Rotational levels of ⁷Li¹⁰⁷Ag up to J = 40

For the ¹Σ⁺ state of ⁷Li¹⁰⁷Ag, let ρ = r/(2.399 Å) > 0 be the scaled bond length and z = 1 − 1/ρ. At rotational quantum number J, in cm⁻¹,

H_J = 0.4449(−d²/dρ² + J(J + 1)/ρ²) + V, V = 76400z² − 25000z³ − 55000z⁴ − 34000z⁵ + 510000z⁶.

The constant B = 0.4449 belongs to the reduced mass 6.5839 u. V was fitted to CCSD(T)/def2-TZVPP energies from 1.98 to 3.07 Å (rms error 1 cm⁻¹ about its unrounded minimum) and made to keep a single well outside that range; the rounded numbers define H_J.

Bound the lowest eigenvalue E(J) for J ≤ 40, and the rotational constant B₀ = 0.4449⟨1/ρ²⟩ of the J = 0 state. All claims are about this model, not about experiment.

Bounds, including the coefficients of linear ones, the range of B₀'s percentage change and any figure marked "at least", are rounded outwards (lower ones down, upper ones up). Gaps and percentages come from the printed numbers.

By Sturm's theorem V ≥ 67050(z − 0.0002)² − 0.03 for all z < 1. The right side is Kratzer's potential, 67050/ρ² − 134073.2/ρ + 67023.15. Its 1/ρ² term joins the centrifugal one, leaving a Coulomb problem at any J. With g = 67050/0.4449 = 150708.024 and n = ½ + √(g + (J + ½)²),

E(J) ≥ 67050·0.9998²·(1 − g/n²) − 0.03.

At J = 0, n = 388.711636 and E ≥ 172.3; at J = 40, n = 390.818171 and E ≥ 891.1. The curve 67000z² − 2, also under V and with its own g = 150595.639, gives a lower bound β on the next level when n is raised by 1.

Trial functions ρ^p exp(−bρ) have rational moments. For J = 0 take p = 414.25 and b = 413, so that (828.5 − k)⟨zᵏ⁺¹⟩ = (2.5 − 2k)⟨zᵏ⟩ + k⟨zᵏ⁻¹⟩ and ⟨z⟩ = 0.00302, ⟨z²⟩ = 0.00121028, ⟨z³⟩ = 5.105×10⁻⁶, ⟨z⁴⟩ = 4.377×10⁻⁶, ⟨z⁵⟩ = −4.43×10⁻⁹ and ⟨z⁶⟩ = 2.66×10⁻⁸. The kinetic energy is 0.4449·413²/827.5 = 91.7053 and ⟨V⟩ = 92.4656 − 0.1276 − 0.2407 + 0.0002 + 0.0136. The sum ε, rounded up below, is an upper bound, and with the variance σ² Temple's lower bound is ε − σ²/(β − ε).

J | Kratzer's bound | p | b | ε | σ² | β | Temple's bound
0 | 172.3 | 414.25 | 413 | 183.817 | 6.62 | 513 | 183.796
10 | 221.0 | 413.5 | 412 | 232.489 | 6.95 | 561.4 | 232.467
20 | 357.9 | 414.3 | 412 | 369.321 | 7.03 | 697.2 | 369.299
30 | 581.8 | 413.5 | 410 | 593.354 | 7.24 | 919.5 | 593.331
40 | 891.1 | 414.2 | 409 | 903.026 | 7.18 | 1226.5 | 903.003

At J = 40 the gap between the bounds, relative to the rotational energy 719.2, is 1.7% with Kratzer's curve (200 ms) and 0.0032% with Temple's (50 ms, given β). Mixing in the powers ρ^(p−2) to ρ^(p+2) gives [903.018508, 903.018510], or 2.8×10⁻⁷% (3 ms, given β, p and b), and with ρ^(p−4) to ρ^(p+4) the gap is 1.4×10⁻⁷% (6 ms). Those nine functions give 183.810101 ≤ E(0) ≤ 183.810102, 232.482494 ≤ E(10) ≤ 232.482495, 369.313743 ≤ E(20) ≤ 369.313744, 593.346578 ≤ E(30) ≤ 593.346579 and 903.018508 ≤ E(40) ≤ 903.018509.

H_J is linear in λ = J(J + 1), so E is a minimum of linear functions and concave in λ. It lies above the chord from λ = 0 to 1640, and below the line given by the J = 0 trial function, whose ⟨1/ρ²⟩ is 826²/(828.5·827.5). For all 41 values of J at once,

183.81 + 0.438541λ ≤ E(J) ≤ 183.817 + 0.442754λ.

At J = 20 (λ = 420) this reads 367.99722 ≤ E ≤ 369.77368. The chord loses 1.3 there, against 11 for Kratzer's curve.

B₀ is the slope at λ = 0, so it lies between the slopes of the chords on either side. The operator is just as well defined for the unphysical λ = ±¼. Thirteen functions give E ≥ 183.69941131 at λ = −¼, E ≤ 183.81010173 at 0 and E ≥ 183.92079180 at ¼, so 0.4427602 ≤ B₀ ≤ 0.4427617. Zero-point motion thus changes the rotational constant of ⁷Li¹⁰⁷Ag by −0.4810% to −0.4806%. Dunham's first-order estimate, with ω = 2√(0.4449·76400) and a₁ = −25000/76400 − 2, is B + 3B²(1 + a₁)/ω = 0.442762615, too high by at least 9.1×10⁻⁷.

Concavity also makes the rigid rotor E(0) + B₀λ an upper bound. Its certified excess, beside the usual centrifugal estimate (0.4449²/76400)λ², is:

J | excess | estimate
10 | [0.03122, 0.03140] | 0.031349
20 | [0.45564, 0.45628] | 0.457015
30 | [2.2305, 2.2320] | 2.24077
40 | [6.9183, 6.9208] | 6.9682

At J = 40 the estimate is too high by at least 0.047.

Gaps and ratios use the printed bounds unless stated. Intermediate decimals and uncertified values are each rounded from full precision.